Bose–Bose mixture on the breathing pyrochlore lattice at filling 1/2 + 1/4

Each site of the infinite breathing pyrochlore lattice (up and down tetrahedra share corners) holds any number of bosons a and b, with n = n_a + n_b. A site has 3 up bonds and 3 down bonds.
H = −Σ_up K_ij − ½ Σ_down K_ij + Σ u_i, with K_ij = a_i†a_j + b_i†b_j + h.c. and u = 3n_a(n_a − 1) + 3n_b(n_b − 1) + 3n_a n_b.
Bound e, the lowest energy per site at mean density ⟨n_a⟩ = 1/2 and ⟨n_b⟩ = 1/4.

Bounds and percentage ranges are rounded outwards (lower ends down, upper ends up), and the tail's coefficients down. Gaps and other percentages come from the printed numbers.

Anderson's bound writes H as a sum of overlapping cluster Hamiltonians h, each at least its lowest level. A chemical potential handles the density: replacing u by v = u + 1.99n_a + 3.12n_b shifts e by 1.775. Each h conserves N = Σ n, so small N can be diagonalized (levels at or near the minimum are rounded down, to certified floors). For the tail of large N, h is bounded by a sum of one-site floors, since ±K_ij ≤ n_i + n_j, and minimizing over the composition gives u ≥ (9/4)n² − 3n. Of the coefficients of n_a and n_b, the lower is used for n.
An up bond has h = −K₁₂ + (2/9)(v₁ + v₂). On |a, b⟩, |ab, 0⟩ (symmetrized) it is [511/450, −2; −2, 811/450]. For N = 0…4 the lowest levels, with their (N_a, N_b), are 0, −0.5578 (1, 0), −0.5587 (1, 1), −0.229 (2, 1), 0.682 (2, 2). For whole n the floor is 0.5n² − (551/450)n ≥ n − 551/225 on each end, so h ≥ N − 4.8978, which is at least 0.1022 from N = 5 on.
A down bond has 1/2 times the h of an up bond.
So e ≥ −1.775 + 3/2 × (−0.5587) + 3/2 × (−0.2794) ≥ −3.033.

Trial states bound e from above. The best Gutzwiller product of one-site states that was found has probabilities P(0), P(1), … ≈ 0.393, 0.475, 0.121, 0.011, <0.001, … with |⟨a⟩| = 0.68 and |⟨b⟩| = 0.49. From its unrounded amplitudes, on-site energy 0.6703 and hopping −3.1281 give e ≤ −2.457. Products of clusters of 2 sites, holding 1/3 of the up bonds, give −2.466. Those of 3 sites, holding 1/2 of the up bonds and 1/6 of the down bonds, give −2.474.

In the table, a cluster's bonds first have equal weights within a class, each with its share of its ends. Then each u, n_a, n_b and bond gets its own weight. The chemical potential is optimized for every entry. Sectors up to the listed N are certified one by one, on symmetric states, which hold the lowest level by Perron–Frobenius. A 4-clique is four mutually bonded sites. Gaps from the reweighted bounds to −2.474 are relative to T = 3.13, the size of the hopping energy in the cluster product.
clusters | sites | N ≤ | states in the largest sector | e ≥ (equal) | e ≥ (reweighted) | gap | seconds
bonds | 2, 2 | 18 | 50 | −3.032 | −3.032 | 18% | 3
pairs of adjacent bonds of one class | 3, 3 | 8 | 117 | −2.842 | −2.839 | 12% | 2
triangles | 3, 3 | 8 | 42 | −2.832 | −2.832 | 11% | 0.6
4-cliques | 4, 4 | 10 | 168 | −2.786 | −2.786 | 10% | 2

For the 4-cliques, leaving the weights of n or of u unoptimized gives −2.786 or −2.786. With all weights free, also making equivalent sites agree on every P(n) up to n = 4 adds nothing visible. Thus −2.786 ≤ e ≤ −2.474, and the Gutzwiller bound is too high by 0.54% to 11% of T.

With the hopping scaled by s, using reweighted 4-cliques:
s | e ≥ | Gutzwiller e ≤
1/4 | −0.489 | −0.346
1/2 | −1.202 | −0.963
3/4 | −1.981 | −1.689
5/4 | −3.604 | −3.249
3/2 | −4.429 | −4.053
2 | −6.091 | −5.685
As e is concave in s, the true hopping energy at s = 1 is at least (−6.091 + 2.474)/1 = −3.617 and at most (−2.474 + 0.489)/0.75 < −2.646.